Sharing the field among bonds: the XYZ model in a field on an infinite decorated chain of three sites per cell

Each site has a spin ½ with Pauli matrices X, Y, Z, and a string is a product of these. H is the sum of h over all shifts of the site numbers by multiples of 3. Enclose the ground-state energy per cell, e₀, for
  (a) h = −8X₁X₂ − 2Y₁Y₂ − 4X₁X₃ − Y₁Y₃ − 3X₂X₆ + Z₂Z₆ − 3X₃X₄ + Z₃Z₄ − 8Z₁ − 6Z₂ − 6Z₃
  (b) h = −3X₁X₂ − Y₁Y₂ − 3X₁X₃ + Y₁Y₃ + 2Z₁Z₃ − 3X₂X₆ + Z₂Z₆ − 5X₃X₄ − 3Z₁ − 6Z₂ − 3Z₃
  (c) h = −4X₁X₂ + Y₁Y₂ − 4X₁X₃ + Y₁Y₃ − 4X₂X₆ + Y₂Y₆ − 5X₃X₄ − Y₃Y₄ − 8Z₁ − 8Z₂ − 2Z₃
  (d) h = −3X₁X₂ − Y₁Y₂ + Z₁Z₂ − 4X₁X₃ + Z₁Z₃ − 2X₂X₆ − Y₂Y₆ − Z₂Z₆ − 3X₃X₄ − Z₃Z₄ − 3Z₁ − 6Z₂ − 3Z₃

Bounds are rounded outwards (lower ones down, upper ones up). Percentages come from the rounded numbers as printed.

(a) Giving each term its own lowest eigenvalue, e₀ ≥ −43. On one bond, ZZ = q = ±1 is conserved, so YY = −qXX and the second Z is q times the first. That leaves two anticommuting strings, so xXX + yYY + zZZ with fields −b and −b′ has the lowest level qz − √((x − qy)² + (b + qb′)²), listed below for q = 1 and then −1. Each site's field may be divided among its bonds so as to raise the total. Split h, up to shifts, into the left sides of
  −8X₁X₂ − 2Y₁Y₂ − 4Z₁ − 4Z₂ ≥ min(−√(6² + 8²), −√(10² + 0²)) = −10
  −4X₁X₃ − Y₁Y₃ − 2Z₁ − 2Z₃ ≥ min(−√(3² + 4²), −√(5² + 0²)) = −5
  −3X₂X₆ + Z₂Z₆ − 2Z₂ − 2Z₆ ≥ min(1 − √(3² + 4²), −1 − √(3² + 0²)) = −4
  −3X₃X₄ + Z₃Z₄ − 2Z₃ − 2Z₄ ≥ −4
So e₀ ≥ −23.

Both values of q tie on every bond, as these fields are tuned to make a product state exact. With ⟨Z⟩ = 1/2 and ⟨X⟩ = √3/2 on every site, ⟨h⟩ = −18·(3/4) + 2·(1/4) − 20·(1/2) = −23. The bounds meet, so e₀ = −23.

(b) Term by term, e₀ ≥ −31. Split h, up to shifts, into the left sides of
  −3X₁X₂ − Y₁Y₂ − Z₁ − 3Z₂ ≥ min(−√(2² + 4²), −√(4² + 2²)) = −2√5
  −3X₁X₃ + Y₁Y₃ + 2Z₁Z₃ − (3/2)Z₁ − (3/2)Z₃ ≥ min(2 − √(4² + 3²), −2 − √(2² + 0²)) = −4
  −3X₂X₆ + Z₂Z₆ − 3Z₂ − (3/2)Z₆ ≥ min(1 − √(3² + (9/2)²), −1 − √(3² + (3/2)²)) = 1 − 3√13/2
  −5X₃X₄ − (1/2)Z₄ ≥ min(−√(5² + (1/2)²), −√(5² + (1/2)²)) = −√101/2
So e₀ ≥ −3 − 2√5 − 3√13/2 − √101/2 ≥ −17.9055.

For an upper bound, take these blocks side by side (unnormalized, with Z = 1 on ↑), repeated every three sites:
  4|↑⟩ + 3|↓⟩ on site 1, with ⟨X₁⟩ = 24/25, ⟨Y₁⟩ = 0, ⟨Z₁⟩ = 7/25
  5|↑⟩ + 2|↓⟩ on site 2, with ⟨X₂⟩ = 20/29, ⟨Y₂⟩ = 0, ⟨Z₂⟩ = 21/29
  5|↑⟩ + 4|↓⟩ on site 3, with ⟨X₃⟩ = 40/41, ⟨Y₃⟩ = 0, ⟨Z₃⟩ = 9/41
A term's mean is the product of its parts' means in the blocks. This gives ⟨h⟩ = −3·(24/25)·(20/29) − 3·(24/25)·(40/41) + 2·(7/25)·(9/41) − 3·(20/29)·(40/41) + (21/29)·(9/41) − 5·(40/41)·(24/25) − 3·(7/25) − 6·(21/29) − 3·(9/41) ≤ −17.0588.

Hence −17.9055 ≤ e₀ ≤ −17.0588, a gap of 5.0% of the trial energy's depth below the spectrum's mean (at 0). A ring of 12 sites gives −17.111 (uncertified).

(c) Term by term, e₀ ≥ −39. Split h, up to shifts, into the left sides of
  −4X₁X₂ + Y₁Y₂ + (1/2)Z₁ − (9/2)Z₂ ≥ min(−√(5² + 4²), −√(3² + 5²)) = −√41
  −4X₁X₃ + Y₁Y₃ − 5Z₁ + (1/2)Z₃ ≥ min(−√(5² + (9/2)²), −√(3² + (11/2)²)) = −√181/2
  −4X₂X₆ + Y₂Y₆ − (7/2)Z₂ − Z₆ ≥ min(−√(5² + (9/2)²), −√(3² + (5/2)²)) = −√181/2
  −5X₃X₄ − Y₃Y₄ − (3/2)Z₃ − (7/2)Z₄ ≥ min(−√(4² + 5²), −√(6² + 2²)) = −√41
So e₀ ≥ −2√41 − √181 ≥ −26.2599.

For an upper bound, take the state, repeated every three sites:
  7|↑↑↑⟩ + 5|↑↑↓⟩ + 3|↑↓↑⟩ + 3|↑↓↓⟩ + 2|↓↑↑⟩ + 2|↓↑↓⟩ + |↓↓↑⟩ + |↓↓↓⟩ on sites 2, 4 and 6, with ⟨X₂⟩ = ⟨X₂X₆⟩ = 10/17, ⟨Y₂⟩ = ⟨Y₄⟩ = ⟨Y₆⟩ = 0, ⟨Z₂⟩ = 41/51, ⟨X₄⟩ = ⟨X₄X₆⟩ = 40/51, ⟨Z₄⟩ = 31/51, ⟨X₆⟩ = 49/51, ⟨Z₆⟩ = 4/17, ⟨Y₂Y₆⟩ = −4/51, ⟨Y₄Y₆⟩ = −2/17
This gives ⟨h⟩ = −4·(40/51)·(10/17) − 4·(40/51) − 2/17 − 4·(10/17) − 4/51 − 5·(49/51)·(40/51) − 8·(31/51) − 8·(41/51) − 2·(4/17) ≤ −23.0642.

Hence −26.2599 ≤ e₀ ≤ −23.0642, a gap of 14% of the trial energy's depth below the spectrum's mean (at 0). A ring of 12 sites gives −23.352.

(d) Term by term, e₀ ≥ −30. Split h, up to shifts, into the left sides of
  −3X₁X₂ − Y₁Y₂ + Z₁Z₂ − 2Z₁ − 4Z₂ ≥ min(1 − √(2² + 6²), −1 − √(4² + 2²)) = −1 − 2√5
  −4X₁X₃ + Z₁Z₃ − (3/2)Z₁ − (5/2)Z₃ ≥ min(1 − √(4² + 4²), −1 − √(4² + 1²)) = −1 − √17
  −2X₂X₆ − Y₂Y₆ − Z₂Z₆ − 2Z₂ + (1/2)Z₆ ≥ min(−1 − √(1² + (3/2)²), 1 − √(3² + (5/2)²)) = 1 − √61/2
  −3X₃X₄ − Z₃Z₄ − Z₃ + (1/2)Z₄ ≥ min(−1 − √(3² + (1/2)²), 1 − √(3² + (3/2)²)) = −1 − √37/2
So e₀ ≥ −2 − 2√5 − √17 − √37/2 − √61/2 ≥ −17.5418.

For an upper bound, take these blocks side by side, repeated every three sites:
  5|↑↑⟩ − 2|↑↓⟩ − 4|↓↑⟩ + |↓↓⟩ on sites 1 and 2, with ⟨X₁⟩ = −22/23, ⟨Z₁⟩ = 6/23, ⟨X₂⟩ = −14/23, ⟨Y₂⟩ = 0, ⟨Z₂⟩ = 18/23, ⟨X₁X₂⟩ = 13/23, ⟨Y₁Y₂⟩ = ⟨Z₁Z₂⟩ = 3/23
  3|↑⟩ − 2|↓⟩ on site 3, with ⟨X₃⟩ = −12/13, ⟨Y₃⟩ = 0, ⟨Z₃⟩ = 5/13
This gives ⟨h⟩ = −3·(13/23) − 3/23 + 3/23 − 4·(−22/23)·(−12/13) + (6/23)·(5/13) − 2·(−14/23)·(−12/13) − (18/23)·(5/13) − 3·(−12/13)·(−22/23) − (5/13)·(6/23) − 3·(6/23) − 6·(18/23) − 3·(5/13) = −4764/299 ≤ −15.9331.

Hence −17.5418 ≤ e₀ ≤ −15.9331, a gap of 10% of the trial energy's depth below the spectrum's mean (at 0). A ring of 12 sites gives −16.048.